Barta's bound for the Heisenberg model on a 14-site fragment of the simple cubic lattice

For 14 spins 1/2, H = Σ Sᵢ·Sⱼ over 21 bonds: 1–2, 1–3, 2–4, 2–8, 3–4, 3–10, 4–5, 4–6, 4–11, 5–7, 5–12, 6–7, 6–14, 8–9, 8–11, 9–12, 10–11, 10–13, 11–12, 11–14, 13–14. Bound the lowest energy E with total Sᶻ = 0, and the step from E to the lowest energy with Sᶻ = 1.

Bounds are rounded outwards (lower ones down, upper ones up) unless marked “about”. Errors and the step's range come from the printed bounds.

Rotating the sublattice {1,4,7,8,10,12,14} by π about z (Marshall) makes every exchange element −1/2, so E ≥ min Hψ/ψ for any ψ > 0 on the 3432 configurations with 7 spins down. By Lieb–Mattis the ground state has spin (7 − 7)/2 = 0, so E is its energy. If a counts antiparallel bonds, ψ = 1 has Hψ/ψ = 5.25 − a. As a is at most 21 and averages 21×2×7×7/(14×13) = 147/13, −15.75 ≤ E ≤ −6.057.

Take ψ = tᵃ with t = 1.24. Exchanging an antiparallel bond's spins adds −½t^(the change in a) to the diagonal energy. The worst configuration at each a:
a | configurations | down spins of the worst | Hψ/ψ
21 | 2 | {2,3,5,6,9,11,13} | −5.25 − ½(8t⁻³ + 4t⁻⁴ + 8t⁻⁶ + t⁻⁸) ≥ −9.384
18 | 16 | {2,3,5,6,9,10,11} | −3.75 − ½(t³ + t⁻¹ + 2t⁻² + 5t⁻³ + 5t⁻⁴ + 4t⁻⁶) ≥ −8.676
17 | 24 | {1,2,5,6,9,10,11} | −3.25 − ½(2t + 1 + 4t⁻² + 4t⁻³ + 6t⁻⁴) ≥ −8.609
16 | 40 | {1,4,5,6,9,11,13} | −2.75 − ½(2t² + 6t⁻¹ + 4t⁻² + 2t⁻³ + 2t⁻⁴) ≥ −8.956
15 | 160 | {1,4,5,6,9,10,11} | −2.25 − ½(t² + t + 4 + 4t⁻¹ + 3t⁻² + 2t⁻³) ≥ −8.752
14 | 288 | {1,5,6,8,10,11,12} | −1.75 − ½(2t² + 2t + 3 + 4t⁻¹ + 2t⁻² + t⁻³) ≥ −8.554
13 | 380 | {2…6,9,13} | −1.25 − ½(t⁸ + 4 + 8t⁻¹) ≥ −9.271
12 | 584 | {2…6,9,10} | −0.75 − ½(t⁶ + 2t² + 2t + 2 + 5t⁻¹) ≥ −8.362
11 | 744 | {1,3,7,8,10,11,12} | −0.25 − ½(3t⁴ + t³ + 2t + 2 + 3t⁻¹) ≥ −8.200
10 | 536 | {1,3,6…10} | 0.25 − ½(t⁴ + 2t³ + 4t² + 2t + 1) ≥ −7.654
9 | 352 | {2,3,4,5,10,11,12} | 0.75 − ½(t⁶ + t⁴ + 3t³ + t² + t + 1 + t⁻¹) ≥ −7.402
8 | 208 | {1,3,5,7,9,10,12} | 1.25 − ½(3t⁴ + 3t³ + t² + t) ≥ −6.546
7 | 88 | {1,2,3,4,6,8,9} | 1.75 − ½(4t⁴ + t³ + t² + t) ≥ −5.321
6 | 8 | {1,2,3,4,8,10,11} | 2.25 − ½(4t⁴ + 2t³) ≥ −4.386
5 | 2 | {1…7} | 2.75 − ½(t⁸ + 4t⁴) ≥ −4.774
So E ≥ −9.384. Raising t worsens the row a = 13, and lowering it a = 21. Numerically, those values of a hold 9.5% and 16% of the true state's weight.

For comparison, H is the sum of the stars of 2, 3 and 5 bonds around {1,4,7,8,10,12,14}, with the minima −(2 + 2)/4, −(3 + 2)/4 and −(5 + 2)/4, so E ≥ −2×1 − 4×1.25 − 1.75 = −8.75.

The eigenvector certifies −7.98597 ≤ E ≤ −7.98596. Barta's and Rayleigh's bounds, each optimized, with parameters counted after symmetry and errors relative to that upper end:
  tᵃ (1 parameter): −9.332 (17%) and −7.657 (4.1%)
  a factor per bond (4 parameters): −8.644 (8.2%) and −7.829 (2.0%)
  + pairs at distance 2 (10 parameters): −8.406 (5.3%) and −7.912 (0.93%)
  + all pairs (14 parameters): −8.290 (3.8%) and −7.936 (0.63%)
Rayleigh's best t is about 1.386, and at its unrounded value Barta's bound is about −12.9.

With 6 spins down, such functions give [−7.929, −7.477]. So by them alone the singlet–triplet gap lies between −7.929 + 7.936 = 0.007 and −7.477 + 8.29 = 0.813. That sector's eigenvector certifies [−7.50730, −7.50729], and the two eigenvectors narrow the difference to [0.47866, 0.47868].